Fermions at fillings 1/3, 4/9 and 3/4 of the lowest Landau level, with V₁ = 1, V₅ = 0.3 and V₇ = 0.3

Spin-polarized fermions on the infinite plane are confined to the lowest Landau level, with ν particles per flux quantum. A pair with relative angular momentum m costs Vₘ, with V₁ = 1, V₅ = 0.3 and V₇ = 0.3, and all others zero. We bound e, the least energy per particle, in this projected model.

Bounds are rounded outwards: lower ones down, and upper ones (the trial states' energies) up. Gaps and percentages come from the printed numbers.

The guiding centres Rⱼ have a structure factor s = ⟨|Σⱼ exp(ik·Rⱼ)|²⟩/N ≥ 0, averaged over angles and without the mean density's peak. Write x = k² and [f] = ∫s f exp(−x/2) dx. A particle has on average aₘ = 2ν − 2(−1)ᵐ + [Lₘ] ≥ 0 partners of relative angular momentum m, with Laguerre's Lₘ(x). The statistics make aₘ = 0 for even m. Pairs of holes can't be negative in number either, so aₘ ≥ 8 − 4/ν for odd m. With U = L₁ + 0.3L₅ + 0.3L₇ = 8/5 − (23/5)x + (93/20)x² − (9/4)x³ + (1/2)x⁴ − (11/200)x⁵ + (7/2400)x⁶ − (1/16800)x⁷, e = ½ΣVₘaₘ = 1.6ν + 1.6 + [U]/2. Since s ≥ 0, any W ≤ U has [W] ≤ [U]. A certificate is a W whose moment the constraints bound from below. Interval arithmetic proves each inequality for all x > 0.

Those are the pair constraints. For three-fermion operators O, ⟨O†O + OO†⟩ ≥ 0 gives matrix conditions on the same unknowns. T2 is for a pair with odd m and a hole with angular momentum j about it, up to some m + j. Its diagonal is aₘ/4 + [ψ] ≥ 1, where ψ = 2(i!/(i + l)!) xˡ Lᵢ⁽ˡ⁾(x)² exp(−x/2), i = min(m, j) and l = |m − j|. T1 is for three particles, up to some total angular momentum, and starts with 3a₁ + a₃ ≥ 16 − 16/(3ν).

ν = 1/3. No short certificate was found that gains much.

ν = 4/9. Use T2 for m = 1 and j = 5, with ψ = (1/60)x⁴(5 − x)² exp(−x/2). The optimum with pair constraints alone violates it, with a₁/4 + [ψ] = 0.501.
W = −0.69L₀ + 0.9225L₁ − 0.45L₂ + 0.13L₃ − 0.29L₄ − 0.12L₆ + 0.3L₇ + 0.69ψ = −0.1975 − 0.6325x + 2.7x²/2 − 7.07x³/6 + 8.41x⁴/24 − 5.58x⁵/120 + 1.98x⁶/720 − 0.3x⁷/5040 + 0.69ψ ≤ U

x | 0.5 | 1 | 1.7 | 3.1 | 4 | 5.4 | 7 | 10
U | 0.211 | −0.152 | −0.373 | −2.148 | −3.749 | −4.979 | −4.263 | −7.971
W | −0.292 | −0.240 | −0.383 | −2.149 | −3.763 | −5.021 | −4.969 | −21.56

So [W] = −1591/360 + 0.36a₁ + 0.3a₇ + 0.69(a₁/4 + [ψ] − 1) + 0.13(3a₁ + a₃ − 4), and e ≥ 104/45 − 1591/720 = 73/720.

ν = 3/4. Take W = U.

So [W] = −4/3 + (a₁ − 8/3) + 0.3(a₅ − 8/3) + 0.3(a₇ − 8/3), and e ≥ 2.8 − 2/3 = 32/15.

Upper bounds come from Hartree–Fock states. Uniform occupation gives 2νΣVₘ, and each density wave adds its direct energy less its exchange. Laughlin's 1/p state has aₘ = 0 for m < p, so its energy is at most the largest that the constraints then allow. Five crystals that converged poorly are left out.

State | ν = 1/3 | ν = 4/9 | ν = 3/4
uniform occupation | 1.067 | 1.423 | 2.400
stripes | 0.599 (period 3.2) | 0.969 (period 3.2) | 2.260 (period 3.2)
triangular Wigner crystal | 0.681 | 0.917 | 2.302 (of holes)
triangular crystal of 3-particle bubbles | 0.963 | 1.271 | –
Laughlin fluid | 0.812 (1/3) | – | –
triangular crystal of 2-particle bubbles | – | 1.266 | –
triangular crystal of 4-particle bubbles | – | 1.312 | –
domains of Laughlin's 1/3 and 2/3 | – | 1.409 | –

Optimized lower bounds follow, first from the pair constraints up to a given m, and last with one group of them left out.

Constraints | ν = 1/3 | ν = 4/9 | ν = 3/4 | Time
m ≤ 7 | 0 | 0 | 2.133 | 0.01 s
m ≤ 11 | 0 | 0 | 2.133 | 0.02 s
m ≤ 15 | 0 | 0 | 2.133 | 0.03 s
m ≤ 19 | 0 | 0 | 2.133 | 0.04 s
pairs and T1 to 15 | 0 | 0.291 | 2.133 | 0.1 s
pairs and T2 to 4 | 0 | 0 | 2.133 | 0.04 s
pairs and T2 to 10 | 0.018 | 0.426 | 2.133 | 0.3 s
pairs and T1 to 15 and T2 to 16 | 0.037 | 0.494 | 2.133 | 1.3 s
m ≤ 19 without aₘ ≥ 0 | −0.829 | −0.158 | 2.133 | –
m ≤ 19 without hole pairs | – | – | 1.689 | –

With gaps relative to the best trial energy:
At ν = 1/3, 0.037 ≤ e ≤ 0.599 (94%); T1 and T2 close 6.2% of the gap that pairs leave.
At ν = 4/9, 0.494 ≤ e ≤ 0.917 (46%); T1 and T2 close 54% of the gap that pairs leave.
At ν = 3/4, 32/15 ≤ e ≤ 2.260 (5.6%); T1 and T2 add nothing visible to the pair constraints.

The first amplitudes at the relaxations' optima are uncertified. They're left out for ν = 1/3 and ν = 4/9.

m | 1 | 3 | 5 | 7
ν = 3/4: aₘ with pair constraints | 2.67 | 3.49 | 2.67 | 2.67
in the best trial state | 2.77 | 3.13 | 2.90 | 2.92